Barta bounds for the 2pπ level of NH⁷⁺ at R = 2

An electron in ℝ³ has H = −½Δ − 7/r_A − 1/r_B in atomic units, with A and B fixed 2 apart. With ξ = (r_A+r_B)/2 and η = (r_B−r_A)/2, 2pπ is ρe^(iφ)f(ξ)g(η), in cylindrical ρ and φ, where f has no node and g has no node. We enclose its energy E without any integral.

Bounds are rounded outwards (lower ones down, upper ones up). Gaps come from the printed bounds.

The atomic ψ = ρe^(iφ)exp(−(7/2)r_A) has Hψ/ψ = −49/8 − 1/r_B, which has no floor. With both cusps, ρe^(iφ)exp(−(7/2)r_A − (1/2)r_B) has Hψ/ψ = −25/4 − (7/4)cos θ, where AB subtends θ at the electron, so −8 ≤ E ≤ −9/2.

For E = −(1/2)p², 2r_Ar_B(H−E) acts on fg as the sum of
X = −(ξ²−1)∂² − 4ξ∂ + p²(ξ²−1) − 16ξ and Y = −(1−η²)∂² + 4η∂ + p²(1−η²) − 12η.
X's lowest eigenvalue α and Y's lowest β grow with p and cancel at 2pπ, so α + β ≥ 0 at some p proves E ≥ −(1/2)p². By Barta's inequality they lie within the ranges of Xf/f and Yg/g for positive trial functions.

From below, take p = 3.67, t = (ξ−1)/(ξ+1) in [0,1), and f = (ξ+1)^(0.18) e^(−3.67ξ)h(t). Then Xf/f has the term (7.34×2.18 − 16)ξ ≥ 0.0012, and the rest is −1.6812 − 0.2124t − [t(1−t)²h″ + (2 − 16.32t − 0.36t²)h′]/h. Put h = exp(∫v dt) with v = 0.01. That makes the rest
−1.7012 − 0.0493t + 0.0038t² − 0.0001t³,
which runs from −1.7012 at t = 0 to −1.7468 at 1. Adding the ξ term's 0.0012, α ≥ −1.746.
Put g = exp(∫v dη) with v = 3.04 + 0.5η. Then Yg/g = 13.4689 − 12η − 13.4689η² − (1−η²)(9.7416 + 3.04η + 0.25η²) + 4η(3.04 + 0.5η)
= 3.7273 − 2.88η − 1.9773η² + 3.04η³ + 0.25η⁴,
whose turning and end values are 1.8400 at η = −1, 4.3752 at −0.39, 1.8129 at 0.78 and 2.1600 at 1. So β ≥ 1.812, α + β ≥ 0.066, and E ≥ −(1/2)(3.67)² ≥ −6.74. Here and below, coefficients are shown rounded, but each step and value uses the exact ones.

From above, take p = 3.63, and f = (ξ+1)^(0.2) e^(−3.63ξ)h(t). Then Xf/f has the term (7.26×2.2 − 16)ξ ≤ −0.028, and the rest is −1.852 − 0.24t − [t(1−t)²h″ + (2 − 16.12t − 0.4t²)h′]/h. Put h = exp(∫v dt) with v = 0.01. That makes the rest
−1.872 − 0.0789t + 0.0042t² − 0.0001t³,
which runs from −1.8720 at t = 0 to −1.9468 at 1. Adding the ξ term's −0.028, α ≤ −1.900.
Put g = exp(∫v dη) with v = 3.38 + 0.08η. Then Yg/g = 13.1769 − 12η − 13.1769η² − (1−η²)(11.5044 + 0.5408η + 0.0064η²) + 4η(3.38 + 0.08η)
= 1.6725 + 0.9792η − 1.3589η² + 0.5408η³ + 0.0064η⁴,
whose turning and end values are −1.2000 at η = −1, 1.8908 at 0.53 and 1.8400 at 1. So β ≤ 1.891, α + β ≤ −0.009, and E ≤ −(1/2)(3.63)² ≤ −6.588.

At p = 3.67, α's floor −1.746 becomes −1.90 without the coefficient 0.01. At p = 3.67, β's floor 1.812 becomes −10.00 without the coefficient 3.04 and −0.16 without the coefficient 0.5. Without (ξ+1)^(0.18), Xf/f would fall like −1.32ξ and give no bound.

Tuning p and the polynomials in the two exponents, of the listed degrees in t and η, gives these bounds on E. It starts from a fit to the finite-difference results below. The slack is how far the floors lie under α and β at the true p.
degrees | lower | upper | gap/(−E) | slack under α, β | time
0, 0 | −21.9 | −1.9 | 303% | 0.2, 14 | 2 ms
0, 1 | −8.01 | −6.57 | 22% | 0.2, 2 | 20 ms
1, 2 | −6.686 | −6.607 | 1.2% | 3×10⁻⁵, 0.2 | 50 ms
1, 3 | −6.623 | −6.610 | 0.20% | 3×10⁻⁵, 0.03 | 50 ms
2, 4 | −6.6128 | −6.6112 | 0.024% | <10⁻⁶, 0.003 | 90 ms
3, 6 | −6.611460 | −6.611406 | 0.00082% | <10⁻⁶, 9×10⁻⁵ | 0.1 s
4, 8 | −6.6114244 | −6.6114210 | 5.1×10⁻⁵% | <10⁻⁶, 5×10⁻⁶ | 0.1 s

Finite differences, uncertified, give E ≈ −6.61142 and α = −β ≈ −1.884. At degree 2, the best Yg/g touches its floor at −1.00 (weight 0.06) and 0.76 (weight 0.94), the weights being the Lagrange multipliers of the search for the highest floor. As a distribution these have ⟨η⟩ = 0.65 and ⟨η²⟩ = 0.60, against the true 0.73 and 0.57.